Slicing a valley into transverse oscillators

(a) A particle in two dimensions has H = −∇² + V with V = x⁴ + 4(y − x²/4)² (ħ²/2m = 1). E₀ is its lowest energy. Bound E₀ from below by solving for y at fixed x, and from above by a trial state.
(b) As in (a), with V = 2x⁴ + 4(y − x²/4)².
(c) As in (a), with V = 3x⁴ + 4(y − x²/4)².

Bounds are rounded outwards (lower ones down, upper ones up). Gaps and percentages come from the rounded numbers as printed.

(a) At fixed x the y oscillator has energy at least 2. So E₀ is at least the lowest level of a particle on the line, for which now V = x⁴ + 2. Its ground state is even, so work on x > 0. For real W(x), integrating ‖ψ′ + Wψ‖² by parts gives H = A†A + U, with A = d/dx + W and U = V + W′ − W² (W(0) = 0 leaves no boundary term). As A†A ≥ 0, E₀ ≥ inf U, and a number lies under U if the difference can be written with no negative term.

With W = ax, U = x⁴ − a²x² + a + 2, and inf U is largest near a = 1.00. For W = x,
  W′ = 1 and W² = x²
  U = x⁴ − x² + 3
  U − 11/4 = x⁴ − x² + 1/4 = (x² − 1/2)² ≥ 0
so E₀ ≥ 11/4 = 2.75.

With W = bx² + ax, U = (1 − b²)x⁴ − 2abx³ − a²x² + 2bx + a + 2, and inf U is largest near a = 0.945 and b = 0.353. For W = 3x²/8 + 15x/16,
  W′ = 3x/4 + 15/16 and W² = 9x⁴/64 + 45x³/64 + 225x²/256
  U = 55x⁴/64 − 45x³/64 − 225x²/256 + 3x/4 + 47/16
  U − 47/16 = 55x⁴/64 − 45x³/64 − 225x²/256 + 3x/4 = (55/64)x²(x − 1)² + (65/64)x(x − 89/104)² + 331x/53248 ≥ 0
so E₀ ≥ 47/16 > 2.937.

Upper bound, in the plane. Under ψ², let x and y − κx²/4 be independent Gaussians with variances α and β, and means 0. The Gaussian has ⟨H⟩ = 1/(4α) + 1/(4β) + ακ²/(16β) + 3α² + 4β + 3α²(1 − κ)²/4, and α = 1/3, β = 1/4 and κ = 1/2 give E₀ ≤ 3/4 + 1 + 1/48 + 1/3 + 1 + 1/48 = 25/8 = 3.125.

So 2.937 ≤ E₀ ≤ 3.125, a gap of 6.1% of the zero-point energy. Numerically (uncertified) E₀ ≈ 3.0939. On the same scale the lower bounds 2.750 and 2.937 miss it by 11% and 5.1%, and the upper by 1.0%. The problem on the line has its level near 3.0604, so slicing causes 21% of the best lower bound's miss.

(b) At fixed x the y oscillator has energy at least 2. So E₀ is at least the lowest level of a particle on the line, for which now V = 2x⁴ + 2.

With W = ax, U = 2x⁴ − a²x² + a + 2, and inf U is largest near a = 1.26. For W = 4x/3,
  W′ = 4/3 and W² = 16x²/9
  U = 2x⁴ − 16x²/9 + 10/3
  U − 238/81 = 2x⁴ − 16x²/9 + 32/81 = 2(x² − 4/9)² ≥ 0
so E₀ ≥ 238/81 > 2.938.

With W = bx² + ax, U = (2 − b²)x⁴ − 2abx³ − a²x² + 2bx + a + 2, and inf U is largest near a = 1.19 and b = 0.500. For W = 2x²/5 + 6x/5,
  W′ = 4x/5 + 6/5 and W² = 4x⁴/25 + 24x³/25 + 36x²/25
  U = 46x⁴/25 − 24x³/25 − 36x²/25 + 4x/5 + 16/5
  U − 503/160 = x(x − 3/4)²(46x/25 + 9/5) + (9/40)(x − 1/2)² + x/80 ≥ 0
so E₀ ≥ 503/160 > 3.143.

Upper bound, in the plane. The Gaussian has ⟨H⟩ = 1/(4α) + 1/(4β) + ακ²/(16β) + 6α² + 4β + 3α²(1 − κ)²/4, and α = 1/4, β = 1/4 and κ = 2/5 give E₀ ≤ 1 + 1 + 1/100 + 3/8 + 1 + 27/1600 = 5443/1600 < 3.402.

So 3.143 ≤ E₀ ≤ 3.402, a gap of 7.7% of the zero-point energy. Numerically (uncertified) E₀ ≈ 3.3591. On the same scale the lower bounds 2.938 and 3.143 miss it by 13% and 6.4%, and the upper by 1.3%. The problem on the line has its level near 3.3360, so slicing causes 11% of the best lower bound's miss.

(c) At fixed x the y oscillator has energy at least 2. So E₀ is at least the lowest level of a particle on the line, for which now V = 3x⁴ + 2.

With W = ax, U = 3x⁴ − a²x² + a + 2, and inf U is largest near a = 1.44. For W = 3x/2,
  W′ = 3/2 and W² = 9x²/4
  U = 3x⁴ − 9x²/4 + 7/2
  U − 197/64 = 3x⁴ − 9x²/4 + 27/64 = 3(x² − 3/8)² ≥ 0
so E₀ ≥ 197/64 > 3.078.

With W = bx² + ax, U = (3 − b²)x⁴ − 2abx³ − a²x² + 2bx + a + 2, and inf U is largest near a = 1.36 and b = 0.612. For W = 7x²/10 + 27x/20,
  W′ = 7x/5 + 27/20 and W² = 49x⁴/100 + 189x³/100 + 729x²/400
  U = 251x⁴/100 − 189x³/100 − 729x²/400 + 7x/5 + 67/20
  U − 67/20 = 251x⁴/100 − 189x³/100 − 729x²/400 + 7x/5 = (251/100)x²(x − 3/4)² + (15/8)x(x − 69/80)² + 53x/10240 ≥ 0
so E₀ ≥ 67/20 = 3.35.

Upper bound, in the plane. The Gaussian has ⟨H⟩ = 1/(4α) + 1/(4β) + ακ²/(16β) + 9α² + 4β + 3α²(1 − κ)²/4, and α = 1/4, β = 1/4 and κ = 1/2 give E₀ ≤ 1 + 1 + 1/64 + 9/16 + 1 + 3/256 = 919/256 < 3.590.

So 3.350 ≤ E₀ ≤ 3.590, a gap of 6.8% of the zero-point energy. Numerically (uncertified) E₀ ≈ 3.5478. On the same scale the lower bounds 3.078 and 3.350 miss it by 13% and 5.6%, and the upper by 1.2%. The problem on the line has its level near 3.5293, so slicing causes 9.4% of the best lower bound's miss.